The 5fφ level of FHe¹⁰⁺ at R = 0.8 bohr

An electron in ℝ³ has H = −½Δ − 9/r_A − 2/r_B in atomic units, with A and B fixed 0.8 apart. In ξ = (r_A+r_B)/0.8 and η = (r_B−r_A)/0.8, 5fφ has axial angular momentum m = 3, one node in ξ and no node in η. We enclose the 5fφ eigenvalue E.

Bounds are rounded outwards (lower ones down, upper ones up). Gaps and percentages come from the printed numbers, unless stated otherwise.

At R = 0 the level is the 5f state of charge 11, at −121/50. At large R, 5fφ becomes A's n = 5 parabolic state with n₁ = 1, n₂ = 0, at −81/50. The united-atom series −121/50 + (121/875)R² estimates −2.331, without proof.

With E = −(25/8)p², 2r_Ar_B(H−E) splits into
X = −∂(ξ²−1)∂ + 9/(ξ²−1) + p²(ξ²−1) − 8.8ξ on ξ > 1 and Y = −∂(1−η²)∂ + 9/(1−η²) + p²(1−η²) − 5.6η on |η| < 1.
Let α be X's second eigenvalue, and β Y's lowest. Both grow with p, and they cancel at the p of 5fφ. So any p and λ with α ≥ λ ≥ −β prove E ≥ −(25/8)p², and the reverse inequalities prove the reverse.

For a lower bound take p = 0.87 and λ = −12.2, and put ν = 8.8/2p = 440/87 and x = 1.74(ξ−1). Expand in Laguerre functions, f = x^(3/2) e^(−x/2) Σ cₖLₖ⁽³⁾(x), whose squared norms go as the binomials C(k+3,3). X is the diagonal 3.48(k+2) − ν(ν−1) − 8.8, plus D†D with D = x d/dx + x/2 − 353/87, minus 7.83/(x+3.48). D†D is a sum of squares that link neighbouring k. The last term is −9/4 plus more squares, since f²x/(x+3.48) is the minimum of (f−d)² + xd²/3.48 over a second series d with coefficients dₖ. Dropping the squares that reach k ≥ 4 can only lower X + 12.2. It leaves a diagonal tail ≥ 1.50 and this form, exact in the proof and rounded here:
−12.41c₀² − 35.72c₁² − 54.51c₂² − 39.41c₃² + (2.557c₀ + 4c₁)² + 4(1.557c₁ + 5c₂)² + 10(0.5575c₂ + 6c₃)² + 2.25(c₀ − d₀)² + 9(c₁ − d₁)² + 22.5(c₂ − d₂)² + 45(c₃ − d₃)² + 2.586(d₀ − d₁)² + 12.93(d₁ − d₂)² + 38.79(d₂ − d₃)².
Gaussian elimination, here and below on the exact form, gives the pivots 4.84 (d₀), −4.67 (c₀), 23.4 (d₁), 15.6 (c₁), 64.5 (d₂), 7.56 (c₂), 55.9 (d₃), 211 (c₃). Each negative one counts an eigenvalue under λ, and with one negative pivot, α ≥ −12.2.

On series Σ (2l+1)uₗPₗ⁽³⁾(η) of associated Legendre functions, Y − 12.2 has the form Σ C(l+3,6)[(2l+1)(l²+l−17.8)uₗ² + 5.6(l+4)(uₗ−uₗ₊₁)² + 0.7569(l+4)(l+5)(uₗ−uₗ₊₂)²/(2l+3)]. Dropping the squares that reach l ≥ 7 leaves a tail ≥ 38.2 and this symmetric 4×4 band matrix:
l | diagonal | to l+1 | to l+2 | pivot
3 | 3.310 | −39.2 | −4.710 | 3.31
4 | 526.1 | −313.6 | −34.68 | 61.8
5 | 5487 | −1411 | – | 3272
6 | 27872 | – | – | 27052
With no negative pivot, β ≥ 12.2 and E ≥ −(25/8)(0.87)² ≥ −2.366.

For an upper bound keep every square, but set the coefficients with k ≥ 4 or l ≥ 7 to zero, which can only raise α and β. At p = 0.865, λ = −12.3 and ν = 880/173, X + 12.3 gives
−12.62c₀² − 36.63c₁² − 56.98c₂² − 44.76c₃² + (2.587c₀ + 4c₁)² + 4(1.587c₁ + 5c₂)² + 10(0.5867c₂ + 6c₃)² + 20(−0.4133c₃)² + 2.25(c₀ − d₀)² + 9(c₁ − d₁)² + 22.5(c₂ − d₂)² + 45(c₃ − d₃)² + 2.601(d₀ − d₁)² + 13.01(d₁ − d₂)² + 39.02(d₂ − d₃)² + 91.04d₃²,
with pivots 4.85 (d₀), −4.72 (c₀), 23.5 (d₁), 15.4 (c₁), 64.6 (d₂), 2.07 (c₂), 137 (d₃), −254 (c₃), so α < −12.3. Y − 12.3 gives Σ C(l+3,6)[(2l+1)(l²+l−17.9)uₗ² + 5.6(l+4)(uₗ−uₗ₊₁)² + 0.748225(l+4)(l+5)(uₗ−uₗ₊₂)²/(2l+3)], which is about −9.1 at (u₃, u₄, u₅, u₆) = (10, 1, 0, 0). So β < 12.3 and E < −2.338.

Keeping N Laguerre and L Legendre terms, and tuning p, gives these bounds on E. The spreads are the distances between the two bounds on α, and on β, at the true p.
N | L | α spread | β spread | lower | upper | gap/(−E) | time
0 | 0 | – | – | −4.51 | none | – | 5 ms
3 | 2 | 2 | 1 | −2.62 | −2.33 | 12% | 7 ms
4 | 4 | 0.001 | 0.0006 | −2.35011 | −2.34990 | 0.0089% | 6 ms
5 | 6 | 6×10⁻⁵ | 5×10⁻⁸ | −2.3499852 | −2.3499784 | 0.00029% | 7 ms
6 | 6 | 6×10⁻⁶ | 5×10⁻⁸ | −2.34998237 | −2.34998172 | 2.8×10⁻⁵% | 7 ms
8 | 6 | 1×10⁻⁷ | 5×10⁻⁸ | −2.349982065 | −2.349982045 | 8.5×10⁻⁷% | 8 ms
The first row, with no squares, solves 12p + 4.4/p − 19.36/p² = 4.65. With long cuts but one whole group of squares omitted, the bound is −3.18 without D†D (35% too low), −3.06 without 5.6(1−η) (30% too low), −2.50 without the differences of the dₖ (6.4% too low) and −2.427 without p²(1−η²) (3.3% too low). The estimate −2.331 was 0.81% too high.

Uncertified, the eigenfunctions of X and Y for 5fφ have ⟨ξ⟩ = 4.614, ⟨ξ²⟩ = 28.38, ⟨η⟩ = 0.154 and ⟨η²⟩ = 0.129. So ⟨1/r_A⟩ = (5/2)(4.614 + 0.154)/(28.38 − 0.129) = 0.422, ⟨1/r_B⟩ = (5/2)(4.614 − 0.154)/(28.38 − 0.129) = 0.395. Their unrounded values give ⟨−½Δ⟩ = 2.24 and, by the virial theorem, dE/dR = 0.14.

Going through the components of 5f, cuts that reach a gap of 0.01% before rounding give:
level | ξ, η nodes | p | N | L | E
5fσ | 1, 3 | 0.90 | 5 | 7 | [−2.5091, −2.5088]
5fπ | 1, 2 | 0.89 | 5 | 6 | [−2.4673, −2.4670]
5fδ | 1, 1 | 0.88 | 4 | 5 | [−2.4073, −2.4070]
5fφ | 1, 0 | 0.87 | 4 | 4 | [−2.3502, −2.3499]
This proves 5fσ < 5fπ < 5fδ < 5fφ.